Counting the levels of NHe⁸⁺ under −3.125 at R = 1.2

An electron in ℝ³ has H = −½Δ − 7/r_A − 2/r_B in atomic units, with A and B fixed 1.2 apart. How many states, not counting spin, lie below E = −3.125?

Intervals for energies are rounded outwards (lower ends down, upper ends up). The percentage comes from the printed numbers.

The united atom, of charge 9, has n < 18/5 there, or 1 + 4 + 9 = 14 states. The classical phase space holds 14.2. None of this is a proof.

With ξ = (r_A+r_B)/1.2, η = (r_B−r_A)/1.2 and axial angular momentum ±m, 2r_Ar_B(H + 3.125) splits into
X = −∂(ξ²−1)∂ + m²/(ξ²−1) + 2.25(ξ²−1) − 10.8ξ and Y = −∂(1−η²)∂ + m²/(1−η²) + 2.25(1−η²) − 6η.
Its positive prefactor keeps the number of negative directions, so each pair of eigenvalues with αᵢ + βⱼ < 0 is one level under −3.125, whose united-atom name has l = j+m and n = i+l+1. On Laguerre and Legendre series X and Y are diagonal plus squares. Dropping all squares gives αᵢ ≥ 3(2i+m+1) − m²/4 − 20.16 and βⱼ ≥ l(l+1) − 6. Keeping the squares among the first N and L coefficients raises these floors, and setting the other coefficients to zero gives ceilings. That brackets the number of levels at each m:
N | L | m=0 | m=1 | m=2 | m≥3 | states | time
0 | 0 | 0–14 | 0–10 | 0–5 | 0–1 | 0–46 | 1 ms
2 | 3 | 5–11 | 3–5 | 1 | 0 | 13–23 | 7 ms
3 | 5 | 6–7 | 3 | 1 | 0 | 14–15 | 8 ms
4 | 7 | 6 | 3 | 1 | 0 | 14 | 10 ms

Here are the eigenvalues, each certified to a unit in its last place, and the last β with which each α has a negative sum. All of them grow with m, so the first empty m ends the list.
m = 0: α = −12.2, −7.2, 0.3, 10.1, …; β = −2.2, 4.2, 7.9, 13.5, …. −12.2 pairs up to 7.9 (1sσ to 3dσ); −7.2 pairs up to 4.2 (2sσ, 3pσ); 0.3 pairs up to −2.2 (3sσ).
m = 1: α = −11.4, −4.4, 4.5, …; β = 2.0, 7.7, 13.5, …. −11.4 pairs up to 7.7 (2pπ, 3dπ); −4.4 pairs up to 2.0 (3pπ).
m = 2: α = −10.2, −1.7, …; β = 7.0, 13.5, …. −10.2 pairs up to 7.0 (3dδ).
m = 3: α = −8.8, …; β = 13.5, …. No sum is negative.
That makes exactly 6 + 2×(3 + 1) = 14 states.

The last level in is 3sσ, in [−3.54, −3.53], and the first out is 4dσ, in [−2.91, −2.90]. Phase space was 1.4% too high.

At R = 2.4, X's last terms become 9(ξ²−1) − 21.6ξ, and Y's 9(1−η²) − 12η.
m = 0: α = −18.9, −9.4, 4.0, 20.3, …; β = −5.1, 7.1, 13.5, 17.8, 25.4, …. −18.9 pairs up to 17.8 (1sσ to 4fσ); −9.4 pairs up to 7.1 (2sσ, 3pσ); 4.0 pairs up to −5.1 (3sσ).
m = 1: α = −15.5, −3.7, 11.3, …; β = 2.0, 12.2, 18.2, …. −15.5 pairs up to 12.2 (2pπ, 3dπ); −3.7 pairs up to 2.0 (3pπ).
m = 2: α = −11.8, 2.1, …; β = 9.4, 18.3, …. −11.8 pairs up to 9.4 (3dδ).
m = 3: α = −7.7, …; β = 17.4, …. No sum is negative.
That makes exactly 7 + 2×(3 + 1) = 15 states. From R = 1.2, the list gains 4fσ.

At R = 4.8, X's last terms become 36(ξ²−1) − 43.2ξ, and Y's 36(1−η²) − 24η.
m = 0: α = −34.12, −13.09, 12.10, …; β = −11.04, 13.04, 32.03, 32.72, 43.31, …. −34.12 pairs up to 32.72 (1sσ to 4fσ); −13.09 pairs up to 13.04 (2sσ, 3pσ).
m = 1: α = −24.8, −1.5, …; β = 2.0, 24.0, 38.8, …. −24.8 pairs up to 24.0 (2pπ, 3dπ).
m = 2: α = −15.19, 10.16, …; β = 15.15, 34.86, …. −15.19 pairs up to 15.15 (3dδ).
m = 3: α = −5.4, …; β = 28.5, …. No sum is negative.
That makes exactly 6 + 2×(2 + 1) = 12 states. From R = 1.2, the list gains 4fσ but loses 3pπ and 3sσ.